Density-matrix bounds for cyclic CH₄SSi as the Si–C bond stretches, (6e, 6o)

The model geometry is Cs, with these bond lengths in Å: C–S 1.87; Si–C 1.85; Si–S 2.10; C–H1, C–H2 1.09; Si–H3, Si–H4 1.48. Angles: H1–C–Si 120°, H3–Si–C 119°. Dihedrals: S–C–Si–H3 107°, H1–C–Si–S 105°. From there Si–C is set to r = 1.7, 1.85, 2, 2.2, 2.4, 2.6 and 2.9 Å, with the other exactly given coordinates fixed. At each point H is the Coulomb Hamiltonian of 6 electrons in the 6 natural orbitals of a ¹A′ CASSCF/cc-pVDZ solution, with 17 inner orbitals (13 a′, 4 a″) kept full. This finite model is defined by its integrals in double precision, and its lower bounds say nothing about the continuum.

Orbitals at 1.85 Å (Cs labels; main atomic weights):
1 (a′): σ(C–H); H1/H2 1s 43%, C 2s 34%
2 (a″): σ(C–H); C 2p 56%, H1/H2 1s 42%
3 (a′): σ(Si–C); C 2p 56%, Si 3p 29%
4 (a′): σ*(Si–C); Si 3p 35%, C 2p 22%, Si 3s 14%, non-valence 15%
5 (a″): σ*(C–H); H1/H2 1s 52%, C 2p 37%
6 (a′): σ*(C–H); H1/H2 1s 52%, C 2s 22%

E(r) is H's lowest singlet eigenvalue, in millihartree (mEh) from −726.647 hartree. The correlation energy will mean its depth below the restricted Hartree–Fock solution of H that is reached from Φ, the closed-shell determinant of these orbitals with most weight in that state. How do the lower bounds hold up along this path, and do MP2 or coupled cluster fall below them?

Energy bounds are rounded outwards (lower ones down, upper ones up), and MP2, CCSD and CCSD(T) energies towards E. The bounds' gaps, and the percentages that follow, come from the printed numbers.

⟨H⟩ is linear in the one- and two-electron density matrices (the moments), so its minimum under conditions that every state obeys is a lower bound, here certified in interval arithmetic. The minimizing moments are called the optimum. With annihilators a, occupations n = a†a and their total N, ⟨B†B⟩ ≥ 0 for any linear combination B of monomials aa (D), a†a† (Q) or a†a (G). For aaa (T1) or a†aa (T2), the three-electron terms cancel in ⟨B†B + BB†⟩ ≥ 0. The moments are spin-invariant, and obey the sum rules ⟨X(N − 6)⟩ = ⟨XS_z⟩ = 0 for X = 1 or a†a.

Full CI gives the trial state Ψ (¹A′), which is numerically exact, so the gaps below are the lower bounds' own slack.
r | natural occupations | weight of Φ | correlation energy | E ≤
1.7 Å | 1.98 1.98 1.98 0.02 0.02 0.02 | 0.97 | 55.1 | −44.164
1.85 Å | 1.98 1.98 1.98 0.02 0.02 0.02 | 0.97 | 57.6 | −57.925
2 Å | 1.98 1.98 1.97 0.03 0.02 0.02 | 0.96 | 60.8 | −53.528
2.2 Å | 1.98 1.98 1.94 0.06 0.02 0.02 | 0.95 | 66.1 | −34.781
2.4 Å | 1.98 1.98 1.90 0.10 0.02 0.02 | 0.93 | 73.4 | −11.538
2.6 Å | 1.98 1.98 1.82 0.18 0.02 0.02 | 0.89 | 83.9 | 10.295
2.9 Å | 1.98 1.98 1.58 0.42 0.02 0.02 | 0.78 | 107 | 34.452

Lower bounds, with each gap as a share of the correlation energy:
r | DQ | DQG | DQG+T1 | DQG+T1+T2
1.7 Å | −225.7 (329%) | −47.43 (5.9%) | −44.802 (1.2%) | −44.257 (0.17%)
1.85 Å | −243.3 (322%) | −61.64 (6.4%) | −58.649 (1.3%) | −58.035 (0.19%)
2 Å | −241.7 (309%) | −57.75 (6.9%) | −54.342 (1.3%) | −53.654 (0.21%)
2.2 Å | −221.9 (283%) | −39.69 (7.4%) | −35.721 (1.4%) | −34.922 (0.21%)
2.4 Å | −189.8 (243%) | −17.03 (7.5%) | −12.578 (1.4%) | −11.677 (0.19%)
2.6 Å | −154.8 (197%) | 4.40 (7.0%) | 9.281 (1.2%) | 10.173 (0.15%)
2.9 Å | −115.6 (140%) | 28.08 (6.0%) | 33.545 (0.85%) | 34.363 (0.083%)
mean seconds | 0.02 | 0.04 | 0.09 | 0.4

Next is the DQG optimum, uncertified. An eigenvalue is the least value of a condition's mean square over B with coefficients of norm 1 (– if above −10⁻⁵).
r | DQG gap | largest difference from Ψ's occupations | T1 eigenvalue | T2 eigenvalue | gap closed by T1
1.7 Å | 3.266 | 0.0024 | −0.0024 | −0.0033 | 80%
1.85 Å | 3.715 | 0.0025 | −0.0027 | −0.0038 | 81%
2 Å | 4.222 | 0.0030 | −0.0032 | −0.0045 | 81%
2.2 Å | 4.909 | 0.0041 | −0.0040 | −0.0058 | 81%
2.4 Å | 5.492 | 0.0051 | −0.0047 | −0.0069 | 81%
2.6 Å | 5.895 | 0.0059 | −0.0051 | −0.0071 | 83%
2.9 Å | 6.372 | 0.0047 | −0.0060 | −0.0082 | 86%

At 1.85 Å, Ψ has the leading weights |222000⟩ 0.969, |220200⟩ 0.0081, |112011⟩ 0.0062 (digits are occupations of that point's natural orbitals, in order). The DQG optimum violates T1, for example on orbitals 1, 2 [σ(C–H)], 3 [σ(Si–C)] and 6 [σ*(C–H)]. Take B₁ = a₆↑a₃↑a₂↑ and B₂ = a₆↑a₂↑a₁↑ (braces are anticommutators).
rounded mean of | Ψ | DQG
{B₁†, B₁} = n₂↑n₃↑n₆↑ + (1−n₂↑)(1−n₃↑)(1−n₆↑) = 1 − n₂↑ − n₃↑ − n₆↑ + n₂↑n₃↑ + n₂↑n₆↑ + n₃↑n₆↑ | 0.0062 | 0.0057
{B₂†, B₂} = n₁↑n₂↑n₆↑ + (1−n₁↑)(1−n₂↑)(1−n₆↑) | 0.0008 | 0.0004
{B₁†, B₂} = −[n₂↑n₆↑ − (1−n₂↑)(1−n₆↑)]a†₃↑a₁↑ = (1 − n₂↑ − n₆↑)a†₃↑a₁↑ | 0.0021 | 0.0025
In the last column the cross term's size exceeds the Cauchy–Schwarz limit √(0.0057×0.0004) = 0.0015. For B = B₁ − 2B₂, ⟨B†B + BB†⟩ = 0.0057 + 4×0.0004 − 4×0.0025 = −0.0027, against 0.0010 in Ψ. Alone, this 2×2 block gives E ≥ −61.57, closing 1.9% of the gap.

That optimum also violates T2, for example on orbitals 1, 2 [σ(C–H)] and 5 [σ*(C–H)]. Take B₁ = a†₂↓a₅↑a₁↑ and B₂ = a†₁↓a₅↑a₂↑.
rounded mean of | Ψ | DQG
{B₁†, B₁} = n₁↑(1−n₂↓)n₅↑ + (1−n₁↑)n₂↓(1−n₅↑) = n₂↓ − n₁↑n₂↓ + n₁↑n₅↑ − n₂↓n₅↑ | 0.0086 | 0.0098
{B₂†, B₂} = (1−n₁↓)n₂↑n₅↑ + n₁↓(1−n₂↑)(1−n₅↑) | 0.0022 | 0.0010
{B₁†, B₂} = −[n₅↑ + (1−n₅↑)]a†₁↑a†₁↓a₂↓a₂↑ = −a†₁↑a†₁↓a₂↓a₂↑ | −0.0035 | −0.0041
In the last column the cross term's size exceeds the Cauchy–Schwarz limit √(0.0098×0.0010) = 0.0031. For B = B₁ + 2B₂, ⟨B†B + BB†⟩ = 0.0098 + 4×0.0010 − 4×0.0041 = −0.0026, against 0.0034 in Ψ. Alone, this 2×2 block gains next to nothing.

At 2.9 Å, where the DQG gap is largest in mEh, Ψ has the leading weights |222000⟩ 0.776, |220200⟩ 0.201, |112011⟩ 0.0058. The DQG optimum violates T2, for example on orbitals 1 [σ(C–H)], 3 [mixed], 4 [σ*(Si–C)] and 5 [σ*(C–H)]. Take B₁ = a†₁↓a₅↑a₃↑ and B₂ = a†₃↓a₄↑a₃↑.
rounded mean of | Ψ | DQG
{B₁†, B₁} = (1−n₁↓)n₃↑n₅↑ + n₁↓(1−n₃↑)(1−n₅↑) = n₁↓ − n₁↓n₃↑ − n₁↓n₅↑ + n₃↑n₅↑ | 0.2064 | 0.2063
{B₂†, B₂} = n₃↑(1−n₃↓)n₄↑ + (1−n₃↑)n₃↓(1−n₄↑) | 0.0026 | 0.0012
{B₁†, B₂} = −[n₃↑ + (1−n₃↑)]a†₃↓a†₅↑a₄↑a₁↓ = −a†₃↓a†₅↑a₄↑a₁↓ | 0.0158 | 0.0260
In the last column the cross term's size exceeds the Cauchy–Schwarz limit √(0.2063×0.0012) = 0.0157. For B = B₁ − 6B₂, ⟨B†B + BB†⟩ = 0.2063 + 36×0.0012 − 12×0.0260 = −0.0625, against 0.1104 in Ψ. Alone, this 2×2 block gives E ≥ 28.28, closing 3.1% of the gap.

That optimum also violates T1, for example on orbitals 2 [σ(C–H)] and 5, 6 [σ*(C–H)]. Take B₁ = a₅↓a₅↑a₂↑ and B₂ = a₆↓a₆↑a₂↑.
rounded mean of | Ψ | DQG
{B₁†, B₁} = n₂↑n₅↑n₅↓ + (1−n₂↑)(1−n₅↑)(1−n₅↓) = 1 − n₂↑ − n₅↑ − n₅↓ + n₂↑n₅↑ + n₂↑n₅↓ + n₅↑n₅↓ | 0.0081 | 0.0079
{B₂†, B₂} = n₂↑n₆↑n₆↓ + (1−n₂↑)(1−n₆↑)(1−n₆↓) | 0.0027 | 0.0016
{B₁†, B₂} = [n₂↑ + (1−n₂↑)]a†₅↑a†₅↓a₆↓a₆↑ = a†₅↑a†₅↓a₆↓a₆↑ | 0.0042 | 0.0057
In the last column the cross term's size exceeds the Cauchy–Schwarz limit √(0.0079×0.0016) = 0.0036. For B = B₁ − 2B₂, ⟨B†B + BB†⟩ = 0.0079 + 4×0.0016 − 4×0.0057 = −0.0085, against 0.0021 in Ψ. Alone, this 2×2 block gives E ≥ 28.22, closing 2.2% of the gap.

MP2, CCSD (iterated from the CISD amplitudes) and CCSD(T) are floating-point values for the same H, on the restricted Hartree–Fock solution that Φ relaxes to.
r | HOMO–LUMO gap (hartree) | MP2 | CCSD | CCSD(T)
1.7 Å | 1.11 | −32.1 | −43.990 | −44.078
1.85 Å | 0.99 | −44.8 | −57.72 | −57.825
2 Å | 0.86 | −39.1 | −53.28 | −53.410
2.2 Å | 0.69 | −17.6 | −34.47 | −34.631
2.4 Å | 0.54 | 10.0 | −11.18 | −11.354
2.6 Å | 0.42 | 38.7 | 10.68 | 10.50
2.9 Å | 0.29 | 78.7 | 34.77 | 34.607
All the values shown lie above the upper bounds, and so above E.

One point's lower bound and another's upper bound enclose E(2.9 Å) − E(1.85 Å), which the trial energies put at 92.377.
conditions | at least | at most | width over that
DQG | 28.08 − (−57.925) = 86.005 | 34.452 − (−61.64) = 96.092 | 11%
DQG+T1 | 33.545 − (−57.925) = 91.47 | 34.452 − (−58.649) = 93.101 | 1.8%
DQG+T1+T2 | 34.363 − (−57.925) = 92.288 | 34.452 − (−58.035) = 92.487 | 0.22%
DQG proves that 1.85 Å is the lowest of these points in this orbital space, whereas DQ cannot rule out 1.7 Å, 2 Å, 2.2 Å, 2.4 Å, 2.6 Å or 2.9 Å.